The Ising ferromagnet in a field on the triangular lattice with third neighbours, from its Lee–Yang zeros

The infinite triangular lattice with third neighbours has a site at each integer (r₁,r₂). Bonds join sites that differ by (1,0), (0,1), (2,0), (1,−1), (0,2) or (2,−2). Relative to all spins up, each bond of unlike spins has weight u = e^(−2βJ) = 4/5, and each down spin z = e^(−2βh) = 1/4. Bound p = lim (ln Z)/N per site.

Bounds, including that on the zeros' angle, are rounded outwards (lower ones down, upper ones up). Gaps come from the printed numbers.

By Lee and Yang all zeros lie at z = e^(iθ), so p is the mean of g(x) = ½ ln(9/16 + (1/4)x) over x = 2 − 2cos θ in [0, 4], and g's derivatives alternate in sign. The cluster expansion p = Σ bₖzᵏ gives cₖ = ⟨cos kθ⟩ = −k bₖ, and then ⟨x⟩ = 2 − 2c₁, ⟨x²⟩ = 6 − 8c₁ + 2c₂, and so on.

A cell has one site of coordination 12, six bonds, seven triangles and 42 four-rings. Expanding the density of down spins on Weitz's tree of self-avoiding walks gives:
b₁ = u¹², so c₁ ≈ −0.06872
b₂ = 6u²² − (13/2)u²⁴, so c₂ ≈ −0.02715
b₃ = 7u³⁰ + 45u³² − 123u³⁴ + (214/3)u³⁶, so c₃ ≈ −0.01530
b₄ = 27u³⁸ + 117u⁴⁰ + 166u⁴² − 1737u⁴⁴ + 2391u⁴⁶ − (3857/4)u⁴⁸, so c₄ ≈ −0.01008
b₅ = 15u⁴⁴ + 120u⁴⁶ + 495u⁴⁸ + 630u⁵⁰ − 2352u⁵² − 17713u⁵⁴ + 51258u⁵⁶ − 47073u⁵⁸ + (73101/5)u⁶⁰, so c₅ ≈ −0.007306

For k = 0, 1, …, the moments mₖ = ⟨xᵏ⟩ begin 1, then about 2.13744, 6.49545, 21.7663, 76.4006, 275.535. The means of (4 − x)xᵏ begin about 1.86256, 2.05431, 4.21546, 10.6648, 30.0673. These means, and the rules and series below, use the unrounded cₖ.

A Gauss, Radau or Lobatto rule replaces the spectrum by a few weighted nodes with the same moments up to order K, fixing none, one or both ends of x's range as nodes. The others are the roots of a polynomial that is orthogonal under the weight which vanishes at those ends. The rule integrates a Hermite interpolant of g, whose remainder has one sign, so rules with a node at 0 give lower bounds and the others upper bounds.
K = 1: Lobatto gives 0.4656 g(0) + 0.5344 g(4) ≈ −0.134 + 0.119, so p ≥ −0.015.
   Gauss gives g(2.137), so p ≤ 0.047.
K = 2: Radau gives 0.2966 g(0) + 0.7034 g(3.039) ≈ −0.0853 + 0.0982, so p ≥ 0.012.
   Radau gives 0.6429 g(1.103) + 0.3571 g(4) ≈ −0.057 + 0.080, so p ≤ 0.023.
K = 3: Lobatto gives 0.2154 g(0) + 0.5139 g(2.052) + 0.2707 g(4) ≈ −0.0620 + 0.0187 + 0.0604, so p ≥ 0.0171.
   Gauss, from the roots of x² − 4.091x + 2.249, gives 0.4670 g(0.6544) + 0.5330 g(3.437) ≈ −0.0747 + 0.0938, so p ≤ 0.0191.

Gaps are relative to the last row's midpoint, p ≈ 0.0181.
K | p ≥ | p ≤ | gap/p
4 | 0.01792 | 0.01831 | 2.2%
5 | 0.018080 | 0.018159 | 0.44%
These rules and 5 exact moments took 0.8 s. Up to K = 1 the lower rules don't beat the trivial p ≥ 0. The cluster expansion begins with about 0.01718 + 0.0008486 + 7.967×10⁻⁵ + 9.847×10⁻⁶ ≈ 0.01812. Over a range of z, until the bounds grow wide, K = 5 gives:
z | p ≥ | p ≤
1/10 | 0.007012 | 0.007014
1/4 | 0.018080 | 0.018159
1/2 | 0.0361 | 0.0410

The magnetization is M = ⟨(15/16)/(9/16 + (1/4)x)⟩. That function's derivatives have the opposite signs, so the K = 5 rules swap sides and give 0.96121 ≤ M ≤ 0.96215. The lowest node of the upper rule for p, x = 0.302, proves that zeros come within 0.557 radians of z = 1.